Weighted clusters for the spin-1 bilinear-biquadratic model on the J₁–J₂ Lieb lattice, J = (1, 0.5), b = 1.5

Spins 1 sit on the infinite J₁–J₂ Lieb lattice. Its 2D cell has three sites (A1, A2, B), and B(0,1) is B shifted by (0,1) cells. Each cell's eight bonds form two symmetry classes:
class 1, J₁ = 1: A1–B, A1–B(0,1), A2–B, A2–B(1,0) (first neighbours, making a connected net)
class 2, J₂ = 0.5: A1–A2, A1–A2(−1,0), A1–A2(0,1), A1–A2(−1,1) (second neighbours, making a connected net)
H = Σ J [Sᵢ·Sⱼ + b (Sᵢ·Sⱼ)²] counts each bond once, with b = 1.5 and ħ = 1. Bound the ground-state energy per site, e.

Bounds are rounded outwards (lower ones down, upper ones up). Gaps and percentages come from the printed numbers.

Let c₁, c₂ be the means of ⟨S·S⟩ over each class and q₁, q₂ those of ⟨(S·S)²⟩ over each class. Then e = (4/3)c₁ + (2/3)c₂ + 2q₁ + q₂. One bond has S·S = −2, −1, 1 at total spin 0, 1, 2, with levels 4, 0.5, 2.5 in class 1; 2, 0.25, 1.25 in class 2. Term by term, e ≥ (4/3) × 0.5 + (4/3) × 0.25 = 1.0000.

Any state bounds e from above. These repeat a unit along the given cell vectors, perhaps with commuting or disjoint gates on top, so that interval arithmetic can evaluate them on the infinite lattice.
optimized unit | repeated by | e ≤
three unentangled spins | (1,0) (0,1) | 3 + 10⁻⁶
two 9-site clusters | (2,−2) (1,2) | 2.6625
one 10-site and one 8-site cluster joined by five 3-site gates | (2,0) (0,3) | 2.5671

For Anderson's cluster bound, spread one cell's total couplings, 4 for c₁, 2 for c₂, 6 for q₁ and 3 for q₂, over the matching terms in a cluster, to make an operator W. Averaged over its symmetry copies, ⟨W⟩ = 3e in the ground state, so e ≥ λ/3 for its lowest eigenvalue λ. The weights can be tuned, and other terms added with weights that cancel over equivalent places, since neither changes that average. These are six of 37 clusters tried with tuned weights, each the best trade-off of bound and simplicity in its size range, except V, picked as a weaker contrast:
I, A1 with three of its six neighbours: A1, B, A2, A2(−1,0)
II, B with its four neighbours: B, A1, A2, A1(0,−1), A2(−1,0)
III, A1 with its six neighbours: A1, B, B(0,1), A2, A2(−1,0), A2(0,1), A2(−1,1)
IV, A1 with its six neighbours and one further site: A1, B, B(0,1), A2, A2(−1,0), A2(0,1), A2(−1,1), A1(0,−1)
V, a class-2 square with four of its 13 neighbours: A1, A2, A1(0,−1), A2(−1,0), B(1,0), B(−1,0), B(0,1), B(0,−1)
VI, a class-1 bond with its six neighbours and two further sites: A1, B, A1(0,−1), B(0,1), A1(0,1), A2, A2(−1,0), B(0,−1), A2(0,1), A2(−1,1)

The table has certified lower bounds on e, with the number of free weights in brackets. The gap is from a row's best bound to the best trial state's energy, relative to 1.4329, that state's depth below the infinite-temperature energy 4.
cluster | sites | bonds by class | equal weights | tuned weights | added pair terms | added four-site terms | gap | seconds
I | 4 | 3+2 | 1.8508 | 2.0615 (2) | none free | none free | 35% | <0.1
II | 5 | 4+4 | 2.0980 | none free | none free | none free | 33% | <0.1
III | 7 | 6+4 | 2.2450 | 2.2521 (2) | none free | none free | 22% | 0.2
IV | 8 | 7+6 | 2.1660 | 2.2537 (12) | 2.2609 (18) | 2.2613 (47) | 21% | 30
V | 8 | 4+4 | 1.6499 | none free | none free | none free | 64% | 0.1
VI | 10 | 9+8 | 2.2045 | 2.3178 (18) | 2.3473 (36) | not run | 15% | 50
On VI, tuned weights close 31% of the gap from 2.2045 and added pair terms 8.1%. The 7 sites of III beat the 8 of V by 0.6022.

Number the sites of III from 1 to 7. Each row's terms share its weight evenly.
for | terms | equal weight | mean in a ground state of that W | tuned weight
c₁ | 1–2, 1–3 | 4/3 | −0.398 | 1.4
c₁ | 2–4, 2–5, 3–6, 3–7 | 8/3 | −0.561 | 2.6
c₂ | 1–4, 1–5, 1–6, 1–7 | 2 | −0.301 | 2
q₁ | 1–2, 1–3 | 2 | 1.000 | 1.8
q₁ | 2–4, 2–5, 3–6, 3–7 | 4 | 1.089 | 4.2
q₂ | 1–4, 1–5, 1–6, 1–7 | 3 | 1.002 | 3
Equal weights let c₁ be −0.561 on 2–4 but −0.398 on the equivalent 1–2. Tuning gives these two terms the weights 0.65 and 0.70, and both means become −0.539 in a mixture of the tuned W's lowest states. For total Sᶻ = 0, 1, 2, 3, 4, W's lowest levels are 6.7550, 6.7550, 6.7836, 6.8706, 8.7273, and no other sector goes below the least of them. With these rounded weights, interval Cholesky factorization proves W ≥ 6.7550, so e ≥ 2.2516. The table's 2.2521 comes from a separate certificate, with the weights tuned to seven decimals.

The best lower bound is the table's entry for VI with added pair terms, whose certificate isn't printed. So 2.3473 ≤ e ≤ 2.5671, which is 0.4329 to 0.6527 below the unentangled state's 3. Diagonalizing 12 sites with periods (2,0) (0,2) gives an uncertified 2.2952, which the lower bound rules out for the infinite lattice.
uncertified mean | optimum of cluster VI | best trial state | difference × coefficient in e
c₁ | −0.5185 | −0.4395 | 0.1053
c₂ | −0.2848 | −0.1618 | 0.0820
q₁ | 1.0805 | 1.0916 | 0.0222
q₂ | 1.0676 | 1.0778 | 0.0102
The last column adds up to 0.2197, which differs from cluster VI's gap of 0.2198 owing to rounding.

Retuning cluster IV, without added terms, at other values of b gives these bounds, beside its uncertified means:
b | e ≥ | c₁ | c₂ | q₁ | q₂
0 | −1.4257 | −0.77 | −0.61 | 1.50 | 1.56
0.5 | −0.0449 | −0.68 | −0.64 | 1.22 | 1.42
1 | 1.1747 | −0.62 | −0.43 | 1.13 | 1.19
2 | 3.2966 | −0.50 | −0.26 | 1.04 | 1.02
2.5 | 4.3226 | −0.46 | −0.25 | 1.03 | 1.01
3.5 | 6.3533 | −0.43 | −0.23 | 1.01 | 1.01
Used as a trial state at another b, the original ground state has energy e + ((4/3)q₁ + (2/3)q₂)(b − 1.5), which can't be below that row's bound. Since e ≤ 2.5671, b = 0.5 gives (4/3)q₁ + (2/3)q₂ ≤ (−0.0449 − 2.5671)/(−1) ≤ 2.612.